An electron in a layer with image forces, a magnetic field and a Robin wall: local-energy bounds

In effective atomic units, H = −½ d²/dz² + 0.25/z + 0.03125(z − 2)² acts in the 1D continuum region 0 < z < 4, with ψ = 0 at z = 0 and ∂ψ/∂z = 0.25ψ at z = 4. The 1/z term is the repulsion from an image charge. A magnetic field B = 0.25 lies in the plane of the walls, and the momentum along them centres its parabola at z = 2. Bound E, the second level, from both sides.

Bounds, including intermediate ones, are rounded outwards (lower ones down, upper ones up). Gaps and shortfalls come from the printed numbers.

Since 0.25/z + 0.125 − 0.125z + 0.03125z² ≥ 0.107, and the second level without it is at least 0.6309, E ≥ 0.7379.

Put z = 4x and write ψ = f(x). On 0 < x < 1,
  Hf = [−x f″ + (2 + 4x − 16x² + 16x³)f]/(32x).
The boundary conditions are f(0) = 0 and f′(1) = f(1). Any such f with one simple node and a bounded local energy e = Hf/f is the second eigenfunction of H − e, with eigenvalue 0, so E lies between the extremes of e. The node is put at x = 3/4. For e to stay finite, f needs f″(0) = 2f′(0) and f″(3/4) = 0.

Degree 5 allows:
  f = x(3 − 4x)(3 + 7x − 9x² + x³) = 9x + 9x² − 55x³ + 39x⁴ − 4x⁵,
  f′ = 9 + 18x − 165x² + 156x³ − 20x⁴,
  f″ = 18 − 330x + 468x² − 80x³,
  32x·Hf = 384x² − 686x³ − 62x⁴ + 1172x⁵ − 1520x⁶ + 688x⁷ − 64x⁸,
  e = (64 − 29x − 49x² + 130x³ − 80x⁴ + 8x⁵)/(48 + 112x − 144x² + 16x³).
Expand both polynomials in x^j(1 − x)^(5 − j):
j | numerator | denominator | ratio
0 | 64 | 48 | 1.333
1 | 291 | 352 | 0.827
2 | 475 | 784 | 0.606
3 | 449 | 736 | 0.610
4 | 237 | 288 | 0.823
5 | 44 | 32 | 1.375
The denominators are positive, so f has no other zero and e is a weighted mean of the ratios. Rows 2 and 5, rounded outwards, prove 0.605 ≤ E ≤ 1.375.

The next level is Δ ≈ 1.27 higher. Polynomials that share a numerical solution's node, near x = 0.7089, are fitted to flatten e about its energy. Checked exactly, they give:
degree | lower | upper | gap/Δ | seconds
7 | 0.803 | 0.878 | 0.059 | 0.01
9 | 0.8373 | 0.8408 | 0.0028 | 0.02
11 | 0.83887 | 0.83902 | 1.2e-4 | 0.03
13 | 0.8389444 | 0.8389487 | 3.4e-6 | 0.04
16 | 0.8389464827 | 0.8389464879 | 4.1e-9 | 0.07

At E ≈ 0.8389 the eigenfunction's series begins x + x² − 3.47x³ − 3.82x⁴ + 3.59x⁵, and f/9 begins x + x² − 6.11x³ + 4.33x⁴ − 0.444x⁵. The printed f of degree 5 has ⟨z⟩ ≈ 1.879, against 2.074 for the eigenfunction (both uncertified). Its bounds are 0.61 Δ apart, while its mean energy is only 0.013 Δ below E (from unrounded values). With the node held at 3/4, the fit of degree 16 gives only 0.69 ≤ E ≤ 1.22, a gap of 0.42 Δ. The comparison bound falls short of the best upper bound by 0.080 Δ (potential's minimum).

Local-energy bounds on the same level with ∂ψ/∂z = −σψ at z = 4:
σ | lower | upper
0 | 0.9040 | 0.9041
0.2 | 0.9537 | 0.9538
2 | 1.2192 | 1.2193
∞ (ψ = 0) | 1.4589 | 1.4590